A two-dimensional donor in a lens-shaped cavity and an electric field

Hard parabolas keep an electron to r + z < 2 and r − z < 3, with H = −½∇² − 1/r − 0.2z, in effective atomic units. Enclose E, the lowest level that is even in y, in the continuum (y, z) plane.

Bounds are rounded outwards (lower ones down, upper ones up), as are the least and greatest ratios before they are added. Gaps come from the printed numbers.

The cavity runs from z = −1.5 to 1, so the free atom gives E ≥ −2 − 0.2.

With ξ = r + z, η = r − z and ψ = f(ξ)g(η), r(H − ε)ψ/ψ = α(ξ) + β(η) − 1, where
  αf = −ξf″ − ½f′ + (−0.05ξ² − ½εξ)f,
  βg = −ηg″ − ½g′ + (0.05η² − ½εη)g.
For positive f and g that vanish at the wall, min α + min β ≥ 1 proves E ≥ ε, and max α + max β ≤ 1 proves E ≤ ε, since (H − ε)ψ/ψ then has one sign (Barta). Put ξ = 2t in f and η = 3t in g, with derivatives in t from now on. When a quotient's numerator and denominator are expanded in t^j(1 − t)^(n − j), it is a weighted mean of the ratios of their coefficients.

At ε = −2.3:
  αf = −½t f″ − 0.25f′ + (2.3t − 0.2t²)f, and a finite α needs f″(1) = −½f′(1),
  f = (1 − t)(8 − 8t + 5t² − t³) = 8 − 16t + 13t² − 6t³ + t⁴,
  α = (4 + 2.9t − 13t² + 13.1t³ − 3.3t⁴ + 0.2t⁵)/(8 − 8t + 5t² − t³),
  with ratios 4/8 ≈ 0.5000, 22.9/32 ≈ 0.7156, 38.6/53 ≈ 0.7283, 31.5/46 ≈ 0.6848, 15.5/21 ≈ 0.7381, 3.9/4 ≈ 0.9750.
  12βg = −4t g″ − 2g′ + (41.4t + 5.4t²)g, and a finite β needs g″(1) = −½g′(1),
  g = (1 − t)(17 − 35t + 37t² − 20t³ + 5t⁴) = 17 − 52t + 72t² − 57t³ + 25t⁴ − 5t⁵,
  β = (104 − 56.2t − 407.2t² + 892.8t³ − 628.2t⁴ + 99t⁵ + 27t⁶)/[12(17 − 35t + 37t² − 20t³ + 5t⁴)],
  with ratios 104/204 ≈ 0.5098, 567.8/804 ≈ 0.7062, 871.8/1404 ≈ 0.6209, 782/1416 ≈ 0.5523, 605/864 ≈ 0.7002, 235.2/300 ≈ 0.7840, 31.2/48 ≈ 0.6500.
Since 0.500 + 0.509 > 1, E ≥ −2.3.

At ε = −1.3:
  αf = −½t f″ − 0.25f′ + (1.3t − 0.2t²)f,
  f = (1 − t)(14 − 11t + 6t² − t³) = 14 − 25t + 17t² − 7t³ + t⁴,
  α = (6.25 − 1.05t − 10.1t² + 10t³ − 2.5t⁴ + 0.2t⁵)/(14 − 11t + 6t² − t³),
  with ratios 6.25/14 ≈ 0.4464, 30.2/59 ≈ 0.5119, 48.2/102 ≈ 0.4725, 35.9/91 ≈ 0.3945, 14.25/42 ≈ 0.3393, 2.8/8 ≈ 0.3500.
  6βg = −2t g″ − g′ + (11.7t + 2.7t²)g,
  g = (1 − t)(23 − 36t + 33t² − 16t³ + 4t⁴) = 23 − 59t + 69t² − 49t³ + 20t⁴ − 4t⁵,
  β = (59 − 85.9t + 20.9t² + 108.9t³ − 98.1t⁴ + 3.6t⁵ + 10.8t⁶)/[6(23 − 36t + 33t² − 16t³ + 4t⁴)],
  with ratios 59/138 ≈ 0.4275, 268.1/612 ≈ 0.4381, 476.4/1188 ≈ 0.4010, 513.5/1296 ≈ 0.3962, 380/834 ≈ 0.4556, 142.2/300 ≈ 0.4740, 19.2/48 ≈ 0.4000.
Since 0.512 + 0.474 < 1, E ≤ −1.3.

Polynomials fitted to flatten α and β do better, and are checked exactly. Numerical solutions guide the fits and each ε. The ranges are taken at ε ≈ E, and gaps are relative to the free level's binding 2. Degrees 2, 3 and 4 gave no enclosure.
degree | range of α | range of β | lower | upper | relative gap | seconds
6 | 0.0010 | 0.0058 | −1.810 | −1.775 | 0.018 | 0.2
8 | 7.2e-6 | 5.3e-5 | −1.79205 | −1.79176 | 1.5e-4 | 0.2
11 | 1.8e-9 | 6.3e-9 | −1.791905262 | −1.791905224 | 1.9e-8 | 0.2
α and β approach the separation constants 0.5106 and 0.4894 (uncertified).

Varying the coefficient of z:
coefficient of z | lower | upper
0.2 | −1.8173 | −1.8172
0 | −1.8036 | −1.8035
−0.2 | −1.7920 | −1.7919
−0.4 | −1.7823 | −1.7822
E is concave in that coefficient, so at −0.2 the chords give −0.059 ≤ ⟨z⟩ ≤ −0.048.